42 particles with the screened vortex repulsion K₀(2r) in a periodic 2D cell

42 identical classical particles lie in a periodic cell of area 42, which is a square. They and their images interact by v(r) = K₀(2r). Enclose e₀, the least value of the energy per particle e.

Bounds, including those on the frustration, are rounded outwards (lower ones down, upper ones up). Gaps come from the printed bounds.

The edges are 6.481, 6.481, and the wave exp(2πik·x) with indices (n₁ n₂) has k² = q/42, where q = n₁² + n₂². Take Ewald's split v = s + w with s = ∫ exp(−τr²) exp(−1/τ) dτ/(2τ) over τ > π, and let a hat denote the Fourier transform. Then e = b + ½ Σ s(r) + ½ Σ m ŵ(k). The first sum is over a particle's partners and images, averaged over particles, and the second over k ≠ 0, with m = |Σ exp(2πik·x)|²/1764. The constant is b = [ŵ(0) − w(0)]/2 = 0.355735. Both sums are nonnegative, so e₀ ≥ 0.3557.

A Bravais lattice fits if its reciprocal basis has integer indices with determinant ±42. The best found are:
basis | q | first three r (partners) | ½ Σ s | ½ Σ m ŵ | e, at most
(3 −6) (7 0) | 45, 49 | 1.035 (2), 1.08 (2), 1.113 (2) | 0.00700 | 0.00752 | 0.37026
(2 −6) (7 0) | 40, 49 | 0.976 (2), 1.08 (2), 1.205 (2) | 0.008008 | 0.008635 | 0.37238
(5 −4) (3 6) | 41, 45 | 0.988 (2), 1.035 (2), 1.272 (2) | 0.00820 | 0.00885 | 0.37279
(2 6) (6 −3) | 40, 45 | 0.976 (2), 1.035 (2), 1.318 (2) | 0.0085414 | 0.0092240 | 0.37351
None of 304 numerical descents beats the first.

Following Delsarte and Yudin, move a function g(x) = Σ g_k cos(2πk·x)/42 from the first sum to the second. Both stay nonnegative if g lies below s summed over images and g_k ≥ −ŵ(k), and the bound rises by [g₀ − g(0)]/2. Linear programs find g, and Taylor bounds on boxes prove the inequality. Gaps are relative to the 0.0145 between b and the upper bound. Unused waves have g_k = 0, so their ½ Σ m ŵ is dropped, which is listed for the best trial on the same scale. The relaxed (dual) optimum can give an unused wave an impossible m ≤ −0.002, and the first with k² < 5.5 is named.
q up to | waves | lower bound | gap | dropped | violated | seconds
13 | 44 | 0.3573 | 89% | 52% | m(4 0) = −0.21 | 0.1
26 | 88 | 0.36113 | 63% | 52% | m(5 2) = −0.34 | 0.2
45 | 144 | 0.36241 | 54% | 28% | m(7 3) = −0.064 | 0.2
90 | 292 | 0.36990 | 2.5% | under 0.1% | m(9 4) = −0.33 | 0.4 (second of two passes)
137 | 436 | 0.37008 | 1.2% | under 0.1% | m(12 3) = −0.033 | 1.0
208 | 664 | 0.37009 | 1.2% | under 0.1% | m(14 4) = −0.15 | 1.1
So 0.37009 ≤ e₀ ≤ 0.37026.

Some waves of the best certificate, with m averaged over those related by symmetry (uncertified; 0 means zero within the solvers' tolerance):
indices | number | q | k | ŵ | ŵ + g_k | m, relaxed | m, trial
(1 0) | 4 | 1 | 0.154 | 0.858 | 0.864 | 0 | 0
(1 1) | 4 | 2 | 0.218 | 0.669 | 0.673 | 0 | 0
(2 0) | 4 | 4 | 0.309 | 0.437 | 0.437 | 0 | 0
(5 2) | 8 | 29 | 0.831 | 0.0167 | 0.00815 | 0 | 0
(4 4) | 4 | 32 | 0.873 | 0.0122 | 0.00474 | 0 | 0
(5 3) | 8 | 34 | 0.900 | 0.00999 | 0.00306 | 0 | 0
(6 0) | 4 | 36 | 0.926 | 0.00818 | 0.00188 | 0 | 0
(6 1) | 8 | 37 | 0.939 | 0.00740 | 0.00150 | 0 | 0
(6 2) | 8 | 40 | 0.976 | 0.00551 | 0.00053 | 0 | 0
(5 4) | 8 | 41 | 0.988 | 0.00500 | 0.00034 | 0 | 0
(6 3) | 8 | 45 | 1.035 | 0.00341 | 0 | 0.24 | 0.25
(7 0) | 4 | 49 | 1.080 | 0.00234 | 0 | 0.26 | 0.50
(5 5) | 4 | 50 | 1.091 | 0.00213 | 0 | 0.11 | 0
(7 1) | 8 | 50 | 1.091 | 0.00213 | 0 | 0.13 | 0
(6 4) | 8 | 52 | 1.113 | 0.00177 | 0 | 0.18 | 0.25
(7 2) | 8 | 53 | 1.123 | 0.00161 | 0 | 0.024 | 0
(7 3) | 8 | 58 | 1.175 | 0.00102 | 0.00024 | 0 | 0
(6 5) | 8 | 61 | 1.205 | 0.000777 | 0.00049 | 0 | 0
(8 0) | 4 | 64 | 1.234 | 0.000594 | 0.00052 | 0 | 0
(7 4) | 8 | 65 | 1.244 | 0.000543 | 0.00058 | 0 | 0
Over all waves, and from unrounded values, the trial's ½ Σ (ŵ + g_k) m is under 1% of the gap, and its pairs' s − g is the rest.

The infinite triangular crystal has e = 0.369938. This cell provably frustrates it, by between 0.00015 and 0.00033 per particle.